Bounds on the spin states of ions of spin 1/2 and 3/2 joined by a ligand at 105°

The cluster has six orbitals and eight electrons, with model parameters in eV:
- ion A: orbital d₁ at ε = 0; U = 5
- ligand L: orbitals x and y at ε = −6; U = 4, J = 1.2
- ion B: orbitals d₁, d₂ and d₃ at ε = −6.8; U = 5, J = 0.8
Each atom has Σ εᵢnᵢ + U Σ nᵢ↑nᵢ↓, plus Kanamori's (U − 5J/2)nᵢnⱼ − 2J Sᵢ·Sⱼ + J(c†ᵢ↑c†ᵢ↓cⱼ↓cⱼ↑ + h.c.) for each pair of its orbitals. The hopping −t Σσ (c†ᵢσ cⱼσ + h.c.) has t = 0.95 for A(d₁)–L(x); t = −0.95 for B(d₁)–L(x); t = 0.73 for A(d₁)–L(y) and B(d₁)–L(y); t = 0.1 for A(d₁)–B(d₁).

E(S) is this finite model's lowest energy with total spin S, measured from −24.6 eV, the rounded minimum without hopping. Which spin is lowest, and how much of the Hilbert space does a proof need?

Bounds are rounded outwards (lower ones down, upper ones up, after a tiny safety margin that can shift even round values). Unless stated otherwise, differences and percentages come from the printed numbers.

Write n(s) for an atom with n electrons and spin s. The atomic multiplets used below are
- A: 0(0) at 0; 1(1/2) at 0; 2(0) at 5
- L: 2(1) at −11.6; 2(0) at −9.2 and −6.8; 3(1/2) at −12; 4(0) at −12
- B: 2(1) at −11; 3(3/2) at −12.6; 3(1/2) at −10.2; 4(1) at −7.6; 4(0) at −6

Sort the states of spin S into classes by the multiplet on each atom. If a state's parts have lengths xₖ, then ⟨H⟩ ≥ Σ fₖxₖ² − 2Σ τₖₗxₖxₗ, where fₖ is class k's atomic energy and τₖₗ, for l < k, is the norm of the hopping between two classes. So this comparison matrix's lowest eigenvalue bounds E(S) from below. H also conserves the parity of the electron count in each of {A(d₁), L(x), L(y), B(d₁)}, B(d₂) and B(d₃), so each parity sector can have its own matrix, and E(S) is at least the least of their bounds. Numerically a lowest state lies in (even, odd, odd) for S = 1 and 2. There the matrix has 12 classes for S = 1 and four classes for S = 2.

class | A L B | f | τ to earlier rows, S = 1 | τ to earlier rows, S = 2 | x² at the bound, S = 1 | true weight
1 | 1(1/2) 4(0) 3(3/2) | 0 | – | – | 0.822 | 0.901
2 | 1(1/2) 4(0) 3(1/2) | 2.4 | – | no such state | 0.020 | 0.00002
3 | 0(0) 4(0) 4(1) | 5 | 0.115 to 1, 0.0817 to 2 | no such state | 0.011 | 0.002
4 | 1(1/2) 3(1/2) 4(1) | 5 | 1.20 to 1, 1.20 to 2, 1.69 to 3 | 1.20 to 1 | 0.081 | 0.047
5 | 2(0) 3(1/2) 3(3/2) | 5 | 1.20 to 1, 0.100 to 4 | 1.20 to 1, 0.100 to 4 | 0.054 | 0.047
6 | 1(1/2) 3(1/2) 4(0) | 6.6 | 1.20 to 2 | no such state | 0.0006 | <10⁻⁵
7 | 2(0) 4(0) 2(1) | 6.6 | 0.115 to 1, 0.0817 to 2, 1.38 to 5 | no such state | 0.004 | 0.0008
8 | 2(0) 3(1/2) 3(1/2) | 7.4 | 1.20 to 2, 0.100 to 4, 0.100 to 6, 0.978 to 7 | no such state | 0.002 | 0.00006
9 | 2(0) 2(1) 4(1) | 10.4 | 1.20 to 4, 0.692 to 5, 0.978 to 8 | 1.20 to 4, 1.20 to 5 | 0.002 | 0.0007
10 | 2(0) 2(1) 4(0) | 12 | 1.20 to 6, 1.20 to 8 | no such state | 0.00005 | <10⁻⁵
11 | 2(0) 2(0) 4(1) | 12.8 | 1.20 to 4, 0.978 to 5, 0.692 to 8 | no such state | 0.002 | 0.001
12 | 2(0) 2(0) 4(1) | 15.2 | 1.20 to 4, 0.978 to 5, 0.692 to 8 | no such state | 0.001 | 0.00008

With their entries unrounded, the matrices' lowest eigenvalues are at least −0.703 and −0.554. Next, keep all states below a cut in f. Alone they give an upper bound. Keeping their coupling to the rest, whose own block is replaced by floors from its comparison matrix, gives a lower bound. For S = 1 the cuts keep 1, 6, 26, 57 and 93 of 105 states. The last row is a verified diagonalization, and the others took 0.2 s in all.

method | E(1) | E(2)
classes by charge alone | ≥ −0.967 | ≥ −0.559
classes by multiplet | ≥ −0.773 | ≥ −0.559
classes by multiplet and parity | ≥ −0.703 | ≥ −0.554
cut at 1 eV | [−0.703, 0.001] | [−0.554, 0.001]
cut at 3 eV | [−0.703, 0.001] | [−0.554, 0.001]
cut at 6 eV | [−0.580, −0.528] | [−0.541, −0.518]
cut at 10 eV | [−0.556, −0.533] | [−0.541, −0.518]
cut at 16 eV | [−0.556, −0.555] | [−0.541, −0.540]
all states | [−0.5551, −0.5550] | [−0.5401, −0.5400]

For S = 1 the multiplet bound in the sector shown misses the last row's upper end by 0.148 eV, or 27% of |E(1)|, which measures the gain from hopping. Making the true state's couplings between classes all negative accounts for <0.1% of the unrounded slack; that part is interference around loops of classes. The ground state is a triplet, as the same diagonalization puts the spins not shown at or above 1.57 eV, and the quintet is 14.9 to 15.1 meV higher. Given its upper bound, the rows down to classes by multiplet and parity already exclude the other spin shown.

With every hopping scaled, the bound by multiplet and parity and a numerical eigenvector give these brackets.

factor | E(1) | E(2) | width/|E(1)|
0.25 | [−0.03715, −0.03616] | [−0.03594, −0.03569] | 2.7%
0.5 | [−0.156, −0.143] | [−0.1429, −0.1410] | 9.1%
1.5 | [−1.774, −1.187] | [−1.181, −1.143] | 49%
2 | [−3.277, −1.988] | [−1.967, −1.897] | 65%